19 free fermions in a floor plan of eight rectangles

· A · ·
B C D E
F G · ·
H · · ·

The lettered columns are 1, 1, 2 and 2 wide, and the rows, from the top, 2, 1, 2 and 3 high. Spinless fermions fill the lowest 19 levels λₙ of the continuum −∇² in their union, which has hard walls. Bound each level and the total energy. Which level is sin πx sin πy?

Bounds are rounded outwards (lower ones down, upper ones up). Gaps and percentages come from the printed bounds.

With area 15, the Li–Yau bound on the sum is 2π×19²/15 ≥ 151.2. Cutting the region into rectangles, and freeing each side that isn't entirely wall, lowers every level. A rectangle's levels are π² times the sum of (half-waves/length)² along x and y:

piece | size | hard on | levels/π²
A | 1×2 | left, right, top | 1 + (1/4)² = 17/16; 1 + (3/4)² = 25/16; too high: 1 + (5/4)² = 41/16
BC | 2×1 | left | (1/4)² + 0 = 1/16; (3/4)² + 0 = 9/16; (1/4)² + 1 = 17/16; (3/4)² + 1 = 25/16; (5/4)² + 0 = 25/16; too high: (5/4)² + 1 = 41/16
DE | 4×1 | right, bottom, top | (1/8)² + 1 = 65/64; (3/8)² + 1 = 73/64; (5/8)² + 1 = 89/64; (7/8)² + 1 = 113/64; too high: (9/8)² + 1 = 145/64
FG | 2×2 | left, right | (1/2)² + 0 = 1/4; (1/2)² + (1/2)² = 1/2; 1 + 0 = 1; (1/2)² + 1 = 5/4; 1 + (1/2)² = 5/4; too high: 1 + 1 = 2
H | 1×3 | left, right, bottom | 1 + (1/6)² = 37/36; 1 + (1/2)² = 5/4; 1 + (5/6)² = 61/36; too high: 1 + (7/6)² = 85/36

Hard partitions raise every level:

piece | size | levels/π²
A | 1×2 | 1 + (1/2)² = 5/4; 1 + 1 = 2; too high: 1 + (3/2)² = 13/4
BCFG | 2×3 | (1/2)² + (1/3)² = 13/36; (1/2)² + (2/3)² = 25/36; 1 + (1/3)² = 10/9; (1/2)² + 1 = 5/4; 1 + (2/3)² = 13/9; 1 + 1 = 2; (1/2)² + (4/3)² = 73/36; (3/2)² + (1/3)² = 85/36; (3/2)² + (2/3)² = 97/36; too high: 1 + (4/3)² = 25/9
DE | 4×1 | (1/4)² + 1 = 17/16; (1/2)² + 1 = 5/4; (3/4)² + 1 = 25/16; 1 + 1 = 2; (5/4)² + 1 = 41/16; too high: (3/2)² + 1 = 13/4
H | 1×3 | 1 + (1/3)² = 10/9; 1 + (2/3)² = 13/9; 1 + 1 = 2; too high: 1 + (4/3)² = 25/9

Crouzeix–Raviart levels μₙ on triangles of diameter at most h give 1/λₙ ≤ 1/μₙ + (0.1893h)² (Liu). This proves λ₂₂ ≥ 26.9, which lets the Lehmann–Goerisch method turn 21 piecewise polynomial Ritz functions into lower bounds. Level by level, there are four lower bounds and two upper ones:

n | ≥ cut | ≥ enclosing 6×8 box | ≥ Liu | ≥ Lehmann | ≤ Ritz | ≤ partitioned
1 | 0.61 | 0.42 | 3.28 | 3.3162 | 3.3163 | 3.57
2 | 2.46 | 0.89 | 5.73 | 5.8304 | 5.8306 | 6.86
3 | 4.93 | 1.25 | 8.66 | 8.8196 | 8.8198 | 10.49
4 | 5.55 | 1.66 | 10.00 | 10.1306 | 10.1307 | 10.97
5 | 9.86 | 1.71 | 10.37 | 10.4777 | 10.4779 | 10.97
6 | 10.02 | 2.48 | 10.87 | 11.0017 | 11.0018 | 12.34
7 | 10.14 | 2.62 | 11.56 | 11.7199 | 11.7201 | 12.34
8 | 10.48 | 2.74 | 11.86 | 12.0335 | 12.0336 | 12.34
9 | 10.48 | 3.08 | 12.92 | 13.1340 | 13.1341 | 14.26
10 | 11.25 | 3.56 | 13.01 | 13.1958 | 13.1959 | 14.26
11 | 12.33 | 3.85 | 14.56 | 14.8062 | 14.8063 | 15.43
12 | 12.33 | 4.12 | 14.95 | 15.2253 | 15.2255 | 19.74
13 | 12.33 | 4.54 | 16.87 | 17.2065 | 17.2067 | 19.74
14 | 13.72 | 4.93 | 17.44 | 17.8022 | 17.8025 | 19.74
15 | 15.42 | 4.95 | 19.32 | 19.7384 | 19.7388 | 19.74
16 | 15.42 | 5.00 | 19.37 | 19.7390 | 19.7393 | 20.02
17 | 15.42 | 5.77 | 21.00 | 21.5129 | 21.5139 | 23.31
18 | 16.72 | 5.82 | 21.98 | 22.5413 | 22.5433 | 25.30
19 | 17.42 | 6.32 | 23.16 | 23.7049 | 23.7068 | 26.60

Below, bracketing sums the cut and partitioned columns, and the finer Liu row and the last row sum theirs. The other rows are separate runs. Rows with a polynomial degree use Lehmann–Goerisch and Ritz, on meshes that are plain or graded towards the re-entrant corners. Liu's totals are compared with the last upper bound.

method | size | total ≥ | total ≤ | gap/upper | time
bracketing | 5 and 4 pieces | 206 | 299 | 31% | –
Liu, h = 0.53 | 546 edges | 213.5 | – | 21% | 90 ms
Liu, h = 0.13 | 9096 edges | 266.9 | – | 1.9% | 1.7 s
degree 2 | 163 functions | no bound, as Ritz value 21 is 29.33 | 291.2 | – | 10 ms
degree 3 | 388 functions | 261 | 274 | 4.7% | 50 ms
degree 3, graded | 886 functions | 268.7 | 272.6 | 1.4% | 80 ms
degree 5, graded | 3946 functions | 271.9361 | 271.9439 | 0.0029% | 0.3 s

The function sin πx sin πy vanishes on every grid line, so 2π² = 19.739… is an exact level. Only the enclosure of λ₁₆ contains it, so it is that level, and simple. It has 15 nodal domains, where Courant's theorem allows 16.